The spin of six strongly repelling electrons on a seven-site cluster with 10 bonds

The seven sites have one orbital each, and the 10 bonds are 1–2–…–7, 1–6, 2–7, 3–7 and 5–7. The Hamiltonian is H = −t Σ hᵢⱼ + U Σ nᵢ↑nᵢ↓, where hᵢⱼ = Σσ (c†ᵢσ cⱼσ + h.c.) hops along a bond. Here t = 1, so energies are in units of t.

This finite Hubbard model holds six electrons, and E(S) is its lowest energy with total spin S. Which spin does the ground state have at large U, and from which U on can that be proved?

Each U that suffices for the proof is rounded up, as are bounds marked ≤. Ratios come from the printed numbers.

The one-electron levels are −3, −1 (twice), 0, 1 and 2 (twice). The fully polarized state fills the lowest six, for an energy of −2.0000 at any U. There is one hole, and the product of the matrix elements −t is negative around the loop through sites 2, 3 and 7, so Nagaoka's sign condition fails. Let T be the hopping, P project on states with no doubly occupied site, and Q = 1 − P. At U = ∞ only PTP is left.

S | multiplets in P | in Q | lowest of T | lowest of PTP
0 | 35 | 455 | −10.0000 | −2.89812
1 | 63 | 525 | −9.0000 | −2.88531
2 | 35 | 105 | −7.0000 | −2.68141
3 | 7 | 0 | −2.0000 | −2.00000

The singlet wins at U = ∞, and since that state feels no repulsion, its energy E* ≈ −2.89812 is an upper bound at every U. For another spin, let γ be the height of PTP above E*, and κ the depth of T below E*, so that Q(H − E*)Q ≥ U − κ. With B = QTP, the Schur complement shows that this spin lies above E* once U > κ + ‖B(PTP − E*)⁻¹B†‖, and more crudely once U > κ + ‖B‖²/γ. For S = 1 the crude value is about 6.1019 + 20.112/0.01281. Keeping all of QHQ gives the exact U at which the spin passes E*. Each value is rounded up and verified (0.2 s in all), and covers every larger U. S = 3 has no states in Q, and stays above E*.

S | κ | γ | ‖B‖² | U that suffices: crude | with the resolvent | with all of QHQ
1 | 6.1019 | 0.01281 | 20.112 | 1577 | 1366 | 1359
2 | 4.1019 | 0.21671 | 12.956 | 63.9 | 58.8 | 53.8

So the ground state is a singlet for every U ≥ 1359. The crude test asks for 1.16 times that, and the resolvent for 1.01 times. The singlet's own energy is lower at finite U, and an upper bound found at one U holds for all smaller U. Using it in place of E* extends the proof a step at a time.

from U | E(0) ≤ | first other spin to reach it | proved down to U
1359 | −2.9102 | 1 | 700
700 | −2.9217 | 1 | 480
480 | −2.9326 | 1 | 370
370 | −2.9429 | 1 | 304
304 | −2.9527 | 1 | 260
260 | −2.9620 | 1 | 229
229 | −2.9707 | 1 | 205
205 | −2.9793 | 1 | 187

Together these prove S = 0 for all U ≥ 187, where we stop. Uncertified values of E(S) − E*, for the spins that depend on U, are:

U | S = 0 | S = 1 | S = 2
10 | −1.676 | −1.650 | −0.888
20 | −0.859 | −0.865 | −0.359
50 | −0.339 | −0.341 | −0.016
100 | −0.168 | −0.163 | 0.100
200 | −0.083 | −0.075 | 0.158
500 | −0.033 | −0.022 | 0.193
1000 | −0.017 | −0.005 | 0.205

Other electron numbers N < 7 go the same way.

N | E* | other S | κ | γ | ‖B‖² | U with the resolvent | with all of QHQ
2 | −4.9845 (S = 0) | 1 | −0.9845 | 0.9845 | 0.00 | 0 | 0
3 | −5.4777 (S = 1/2) | 3/2 | −0.4777 | 0.4777 | 0.00 | 0 | 0
4 | −5.3989 (S = 1) | 0 | 2.6011 | 0.2559 | 19.62 | 41.7 | 36.3
4 | the same | 2 | −0.3989 | 0.3989 | 0.00 | 0 | 0
5 | −4.4188 (S = 3/2) | 1/2 | 4.5812 | 0.0623 | 20.34 | 246 | 240
5 | the same | 5/2 | −0.4188 | 0.4188 | 0.00 | 0 | 0